Spectral gap of a quantum graph with 13 vertices and 13 wires

The wires are DG, DL, EG of length 1; AB, AI, CE of length 2; AD, BC, BJ, CK, EF, EH, GM of length 4. The Hamiltonian is −d²/dx², with ψ continuous and outgoing slopes that add up to zero at each vertex, so λ₁ = 0. Bound the gap λ₂. Does an extra wire raise it or lower it?

Bounds are rounded outwards (lower ones down, upper ones up). Percentages and ratios come from the printed bounds.

Cutting AI, BJ, CK, DL, EF, EH or GM disconnects the graph, so rearrangement compares it only with an interval of the same length 37 (Nicaise): λ₂ ≥ π²/1369 ≥ 0.00720.

From above, take ψ linear on each wire, with A = 6, B = 8, C = −1, D = −2, E = −5, F = −7, G = −4, H = −7, I = 7, J = 12, K = −1, L = −2, M = −6.

wire | ℓ | ∫ψ′² | ∫ψ | ∫ψ²
AB | 2 | 2 | 14 | 296/3
AD | 4 | 16 | 8 | 112/3
AI | 2 | 1/2 | 13 | 254/3
BC | 4 | 81/4 | 14 | 76
BJ | 4 | 4 | 40 | 1216/3
CE | 2 | 8 | −6 | 62/3
CK | 4 | 0 | −4 | 4
DG | 1 | 4 | −3 | 28/3
DL | 1 | 0 | −2 | 4
EF | 4 | 1 | −24 | 436/3
EG | 1 | 1 | −9/2 | 61/3
EH | 4 | 1 | −24 | 436/3
GM | 4 | 1 | −20 | 304/3
all | 37 | 235/4 | 3/2 | 3457/3

With its mean removed, λ₂ ≤ (235/4)/(3457/3 − (3/2)²/37) = 26085/511609 ≤ 0.05099.

On all such functions, ∫ψ′² − 0.048∫ψ² has the diagonal (1.122, 0.84, 0.84, 2.154, 1.824, 0.186, 2.154, 0.186, 0.468, 0.186, 0.186, 0.984, 0.186) and the off-diagonals −1.008 for ℓ = 1, −0.516 for ℓ = 2 and −0.282 for ℓ = 4. Of its pivots 1.12, 0.603, 0.708, 2.05, 1.45, 0.131, 0.618, −0.023, 0.528, 0.236, 0.125, 0.407, 0.052, one is negative, so these functions' gap exceeds 0.048. The rest of a general ψ vanishes at the vertices, adds its energy without a cross term, and costs at least π²/16. By Cauchy–Schwarz, 1/λ₂ ≤ 1/0.048 + 16/π², so λ₂ ≥ 0.04453. Dividing the wires into equal elements, the same two arguments give:

length | nodes | lower | upper | width/upper | time
1 | 37 | 0.04778 | 0.04802 | 0.50% | 3 ms
1/2 | 74 | 0.047814 | 0.047873 | 0.12% | 4 ms
1/4 | 148 | 0.047822 | 0.047837 | 0.031% | 10 ms
1/8 | 296 | 0.0478242 | 0.0478280 | 0.0079% | 60 ms

On a wire of length ℓ, a solution of energy k² is fixed by its end values, which allows an exact count. The number of levels below k² is Σ⌊kℓ/π⌋ plus the number of negative Gaussian pivots of the vertex matrix with diagonal Σ cot kℓ and off-diagonals −1/sin kℓ.

Here every kℓ is below π, so only the pivots count.

k | pivots, A to M | count
0.21868 | 5.11, 2.72, 3.19, 9.34, 6.55, 0.577, 2.65, −0.238, 1.45, 0.782, 0.481, 1.74, 0.00059 | 1
0.21869 | 5.11, 2.72, 3.19, 9.34, 6.55, 0.576, 2.65, −0.238, 1.45, 0.782, 0.480, 1.74, −5.9×10⁻⁵ | 2

The count alone gives 0.0478209 ≤ λ₂ ≤ 0.0478254, and its lower bound is 6.6 times the first one. The elements' best lower bound is sharper, so in all 0.0478242 ≤ λ₂ ≤ 0.0478254.

An extra wire adds both a connection and some length. The same count is repeated for four of the 78 pairs of vertices, starting where the trial ψ differs most.

added | ℓ | trial ψ at its vertices | new λ₂ ≥ | new λ₂ ≤ | change of midpoint
FJ | 1 | −7, 12 | 0.076220 | 0.076221 | +59%
FJ | 3 | −7, 12 | 0.068260 | 0.068261 | +43%
FJ | 8 | −7, 12 | 0.044346 | 0.044347 | −7.3%
GI | 1 | −4, 7 | 0.064314 | 0.064315 | +34%
GI | 3 | −4, 7 | 0.059925 | 0.059926 | +25%
GI | 8 | −4, 7 | 0.053546 | 0.053547 | +12%
FL | 1 | −7, −2 | 0.049334 | 0.049335 | +3.2%
FL | 3 | −7, −2 | 0.047232 | 0.047233 | −1.2%
FL | 8 | −7, −2 | 0.039719 | 0.039721 | −17%
BI | 1 | 8, 7 | 0.045923 | 0.045924 | −4.0%
BI | 3 | 8, 7 | 0.042296 | 0.042297 | −12%
BI | 8 | 8, 7 | 0.034121 | 0.034122 | −29%

Among these, the largest rise is 59%, for FJ of length 1, and the largest fall is 29%, for BI of length 8.